Certified bond orders and spin densities of the anion of borole in the Pariser–Parr–Pople model

The neutral parent is C₄H₅B, with the SMILES B1C=CC=C1. Its five heavy atoms, numbered in that order, have one π orbital each, and the five bonds are 1–2–3–4–5 and 1–5. The Hamiltonian is H = −t Σ hᵢⱼ + Σ εᵢnᵢ + U Σ nᵢ↑nᵢ↓ + Σ Vᵢⱼ(nᵢ − zᵢ)(nⱼ − zⱼ), where hᵢⱼ = Σσ (c†ᵢσ cⱼσ + h.c.) hops along a bond. Here t = 2.4 eV and U = 11.26 eV. The site energy εᵢ is 9 eV on boron 1, and 0 elsewhere. The core charge zᵢ is 0 on atom 1, and 1 elsewhere. The geometry is idealized as flat, with bonds of 1.4 Å and regular rings. The last sum has each pair of atoms once. At r Å apart, Vᵢⱼ is Ohno's form U/√(1 + (Ur/14.4)²) rounded to 0.01 eV, which at the shortest distances gives 7.59 eV at 1.40 Å and 5.54 eV at 2.265 Å.

Consider the lowest state of this finite lattice model with five π electrons and total spin S = Sᶻ = 1/2, or the equal mixture if there are several. We bound its expectation values of 11 local operators X, such as h₂₃, Sᶻ₁, n₁↑n₁↓ and S₂·S₃. A bond's order is ⟨hᵢⱼ⟩/2.

Bounds are rounded outwards (lower ones down, upper ones up, after a tiny safety margin that can shift even round values). Ratios and percentages come from the printed numbers.

The Hückel levels are −4.156, −1.483, 0.572, 3.883 and 10.184 eV, so five free electrons leave an open shell, with one in the orbital at 0.572 eV. Atom by atom, the frontier orbital is (0.30, 0.52, −0.42, −0.42, 0.52) at 0.572 eV. A numerical eigenvector of spin 1/2 over 100 determinants shows that the lowest doublet has ⟨H⟩ ≤ −1.4640 eV, against −0.9193 eV for the best determinant found, a correlation energy of 0.5447 eV. So that doublet's ⟨X⟩ lies between the least and greatest values over all moments that obey its ceiling on ⟨H⟩, make ⟨A†B⟩ a positive semidefinite matrix, and have ⟨A†Z⟩ = 0 for Z = Σnᵢ − 5 and the total Sᶻ − 1/2 and S⁺. They are also invariant under the symmetry (2↔5, 3↔4). A and B run over 1, cᵢσ, nᵢ, nᵢ↑nᵢ↓, cᵢ↑cᵢ↓ and the spins Sᵢ and the families below, together with adjoints, spin-rotated images and i ↔ j.

level | added | moments | ⟨H⟩ ≥ | room under the ceiling | room/correlation energy | seconds for all X
1 | nᵢ↓cᵢ↑ on the 5 atoms | 113 | −3.0921 | 1.6281 | 299% | 2.4
2 | c†c and cc on all 10 pairs (the D, Q and G conditions); Sᶻᵢcⱼ↑ + S⁻ᵢcⱼ↓ on the 5 bonds | 387 | −1.5473 | 0.0833 | 15% | 26
3 | nᵢcⱼ↑ on the 5 bonds; c†ⱼ↓cᵢ↑cᵢ↓ on the 5 bonds; Sᶻᵢcₖ↑ + S⁻ᵢcₖ↓ on the 5 pairs i, k two bonds apart | 832 | −1.5089 | 0.0449 | 8.2% | 92
4 | stationarity conditions, ⟨[H, A†B]⟩ = 0, true of any eigenstate, for A and B of the form cᵢ↑ or nᵢ↓cᵢ↑ | 840 | −1.5075 | 0.0435 | 8.0% | 87

Each end of each interval on ⟨X⟩ has its own verified certificate.

X | free electrons | level 1 | level 2 | level 3 | level 4 | symmetry-averaged trial state
h₁₂ | 0.563 | [0.35, 1.42] | [0.76, 1.18] | [0.799, 1.088] | [0.854, 1.075] | 0.877
h₂₃ | 1.381 | [0.24, 1.88] | [0.94, 1.62] | [1.118, 1.590] | [1.137, 1.551] | 1.536
h₃₄ | 1.080 | [−0.23, 1.95] | [0.52, 1.31] | [0.571, 1.131] | [0.674, 1.103] | 0.715
h₂₃ − h₃₄ | 0.301 | [−1.66, 1.84] | [−0.35, 1.04] | [0.000, 0.982] | [0.038, 0.867] | 0.821
Sᶻ₁ | 0.045 | [−0.24, 0.47] | [0.03, 0.33] | [0.106, 0.305] | [0.115, 0.276] | 0.267
Sᶻ₂ | 0.138 | [−0.18, 0.34] | [−0.020, 0.149] | [−0.011, 0.108] | [0.008, 0.102] | 0.013
Sᶻ₃ | 0.090 | [−0.16, 0.34] | [0.049, 0.152] | [0.063, 0.140] | [0.081, 0.115] | 0.103
n₁↑n₁↓ | 0.003 | [−0.01, 0.57] | [0.012, 0.154] | [0.021, 0.120] | [0.036, 0.109] | 0.041
n₃↑n₃↓ | 0.290 | [0.02, 0.54] | [0.184, 0.303] | [0.204, 0.292] | [0.231, 0.267] | 0.252
S₂·S₃ | −0.160 | [−0.58, 0.59] | [−0.37, −0.13] | [−0.351, −0.186] | [−0.327, −0.190] | −0.317
S₃·S₄ | −0.097 | [−0.68, 0.67] | [−0.27, 0.00] | [−0.197, −0.010] | [−0.185, −0.027] | −0.050

Level 2 proves that the interaction raises ⟨n₁↑n₁↓⟩. Level 3 proves that the interaction lowers ⟨S₂·S₃⟩. Level 4 proves that bond 2–3 has a higher order than 3–4. Subtracting level 4's intervals of h₂₃ and h₃₄ would give [0.034, 0.877], about the same as bounding the difference itself. Stationarity narrows the intervals by 12% for h₂₃ up to 59% for n₃↑n₃↓.

A worse trial state raises the ceiling. At level 3 the interval for h₃₄ then grows like this:

ceiling raised by | room | interval | width/√room
0 | 0.0449 | [0.571, 1.131] | 2.6
0.04 | 0.0849 | [0.498, 1.276] | 2.7
0.1 | 0.1449 | [0.419, 1.440] | 2.7
0.7 | 0.7449 | [0.022, 1.850] | 2.1

From the first row to the third, the width goes as the room to the power 0.51, near the ½ expected if the least energy at fixed ⟨X⟩ is quadratic in ⟨X⟩.